A local average in the Ising antiferromagnet in a field on the CdSO₄ net with two types of bond

The infinite CdSO₄ net has sites A and B in each cell (x,y,z). With a bare letter meaning cell 0, the bonds of type 1 are the translates of A–A(0,1,0), A–B and A–B(0,0,−1); those of type 2 are the translates of B–B(1,0,0). Each site has a spin + or −, and δᵢⱼ is 1 for equal spins and 0 otherwise, while uᵢ is 1 for + and 0 for −. The Boltzmann weight has a factor (3/4)^δᵢⱼ for each bond of type 1, (1/3)^δᵢⱼ for each bond of type 2 and (5/2)^uᵢ for each site. Up to a shift of the energy's zero, that is H = −ΣJσᵢσⱼ − hΣσᵢ with βJ₁ = −0.144, βJ₂ = −0.549 and βh = 0.458. Bound ⟨uᵢ⟩ on site B, averaged over the lattice's symmetries, in any periodic Gibbs state.

Bounds are rounded outwards (lower ones down, upper ones up), and the gaps between them come from the printed numbers.

Averaging over lattice symmetries keeps a state Gibbs. In a Gibbs state any finite set of free sites has Boltzmann probabilities given its boundary (the Dobrushin–Lanford–Ruelle equations), but the boundary's distribution is unknown. So any quantity's average lies between its least and greatest conditional mean, and terms that average to zero by symmetry may be added to it first. The tables give these conditional means, with one boundary state for each distinct row of means, and in each ⟨X⟩ is the wanted average.

Let site 0 = B be free, with the boundary 1 = A, 2 = A(0,0,1), 3 = B(1,0,0), 4 = B(−1,0,0). Take X = u₀ and Y = (u₃ + u₄)/2. By symmetry ⟨X⟩ = ⟨Y⟩.
boundary | odds +:− | X | Y | X − (15/34)(X − Y) | X − (21/43)(X − Y)
++++ | 5:32 | 5/37 | 1 | 325/629 | 0.558
+++− | 45:32 | 45/77 | 1/2 | 0.547 | 0.543
++−− | 405:32 | 405/437 | 0 | 0.518 | 0.474
+−++ | 5:18 | 5/23 | 1 | 0.563 | 0.600
+−+− | 5:2 | 5/7 | 1/2 | 0.620 | 0.610
+−−− | 45:2 | 45/47 | 0 | 0.535 | 0.490
−−++ | 40:81 | 40/121 | 1 | 0.626 | 0.658
−−+− | 40:9 | 40/49 | 1/2 | 0.677 | 2789/4214
−−−− | 40:1 | 40/41 | 0 | 0.545 | 0.499
X − (15/34)(X − Y) is least at ++++, so ⟨X⟩ ≥ 325/629. X − (21/43)(X − Y) is greatest at −−+−, so ⟨X⟩ ≤ 2789/4214.

Let sites 0 = B(0,0,−1) and 1 = A be free, with the boundary 2 = A(0,0,−1), 3 = B(1,0,−1), 4 = B(−1,0,−1), 5 = A(0,1,0), 6 = A(0,−1,0), 7 = B. Take X = u₀, Y = (u₃ + u₄)/2, V = u₁ and W = u₂. By symmetry ⟨X⟩ = ⟨Y⟩ and ⟨V⟩ = ⟨W⟩.
boundary | odds ++:+−:−+:−− | X | Y | V | W | X − (11/25)(X − Y) − (1/61)(V − W) | X − (32/65)(X − Y) − (2/33)(V − W)
++++++ | 2025:2560:12960:9216 | 0.171 | 1 | 0.560 | 1 | 0.543 | 0.606
+++++− | 225:160:1440:576 | 55/343 | 1 | 0.693 | 1 | 0.535 | 0.592
++++−− | 25:10:160:36 | 5/33 | 1 | 185/231 | 1 | 0.528 | 0.581
+++−−− | 200:45:1280:162 | 35/241 | 1 | 0.877 | 1 | 0.5233 | 0.573
++−+++ | 2025:2560:1440:1024 | 0.6504 | 1/2 | 0.4916 | 1 | 0.593 | 0.607
++−++− | 225:160:160:64 | 55/87 | 1/2 | 55/87 | 1 | 0.580 | 0.589
++−+−− | 225:90:160:36 | 45/73 | 1/2 | 55/73 | 1 | 0.569 | 0.574
++−−−− | 1800:405:1280:162 | 315/521 | 1/2 | 440/521 | 1 | 0.561 | 0.563
+−−+++ | 18225:23040:1440:1024 | 0.9437 | 0 | 0.4497 | 1 | 0.537 | 0.512
+−−++− | 2025:1440:160:64 | 495/527 | 0 | 0.592 | 1 | 0.533 | 0.502
+−−+−− | 2025:810:160:36 | 405/433 | 0 | 0.721 | 1 | 0.528 | 0.492
+−−−−− | 16200:3645:1280:162 | 0.932 | 0 | 0.821 | 1 | 0.525 | 0.484
−+++++ | 2025:2560:7290:5184 | 0.269 | 1 | 0.546 | 0 | 0.582 | 0.596
−++++− | 225:160:810:324 | 55/217 | 1 | 0.681 | 0 | 0.571 | 0.580
−+++−− | 100:40:360:81 | 20/83 | 1 | 460/581 | 0 | 0.562 | 0.567
−++−−− | 1600:360:5760:729 | 0.232 | 1 | 0.871 | 0 | 0.556 | 0.557
−+−+++ | 2025:2560:810:576 | 655/853 | 1/2 | 405/853 | 0 | 0.642 | 0.60722
−+−++− | 225:160:90:36 | 55/73 | 1/2 | 45/73 | 0 | 0.632 | 0.591
−+−+−− | 100:40:40:9 | 20/27 | 1/2 | 20/27 | 0 | 0.623 | 0.577
−+−−−− | 1600:360:640:81 | 280/383 | 1/2 | 320/383 | 0 | 0.616 | 0.567
−−−+++ | 2025:2560:90:64 | 655/677 | 0 | 0.446 | 0 | 0.534 | 0.464
−−−++− | 225:160:10:4 | 55/57 | 0 | 235/399 | 0 | 0.531 | 0.454
−−−+−− | 900:360:40:9 | 180/187 | 0 | 0.718 | 0 | 0.527 | 0.445
−−−−−− | 14400:3240:640:81 | 0.961 | 0 | 0.819 | 0 | 0.525 | 0.438
X − (11/25)(X − Y) − (1/61)(V − W) is least at +++−−−, so ⟨X⟩ ≥ 0.5233. X − (32/65)(X − Y) − (2/33)(V − W) is greatest at −+−+++, so ⟨X⟩ ≤ 0.6073.

Using every such identity gives a linear program for the boundary states' probabilities. Each row below adds one set of free sites, which replaces any that it contains. Gaps are relative to |⟨uᵢ⟩ − 1/2|, the distance from random states, which is 0.0614 at the last row's midpoint.
region added | unknowns | ⟨uᵢ⟩ ≥ | ⟨uᵢ⟩ ≤ | gap | time
each single site | 18 | 0.532 | 0.595 | 103% | 0.01 s
B, B(1,0,0) | 33 | 0.545 | 0.581 | 59% | 0.01 s
B(0,0,−1), A | 60 | 0.547 | 0.580 | 54% | 0.02 s
A, A(0,1,0) | 84 | 0.548 | 0.580 | 52% | 0.03 s
B, B(1,0,0), B(2,0,0) | 144 | 0.551 | 0.570 | 31% | 0.05 s
B(0,0,−1), A, B | 180 | 0.552 | 0.570 | 29% | 0.05 s
B, B(1,0,0), B(2,0,0), B(3,0,0) | 384 | 0.555 | 0.567 | 20% | 0.1 s
B(−1,0,−1), B(0,0,−1), B(−1,0,0), A, B | 1,128 | 0.5566 | 0.5662 | 16% | 2 s
B(0,0,−1), B(1,0,−1), A, B, A(1,0,0), B(1,0,0) | 1,024 | 0.5566 | 0.5662 | 16% | 2 s

In row 6, the range is [0.182, 0.903] from one region and its own symmetries alone, [0.543, 0.574] with identities between single sites and [0.552, 0.570] with those between pairs. With the weight (3/4)^(δᵢⱼ) changed to w^(δᵢⱼ), row 6 gives [0.509, 0.584] at w = 2/5, [0.538, 0.569] at w = 3/5, [0.558, 0.573] at w = 5/6 and [0.564, 0.578] at w = 10/11.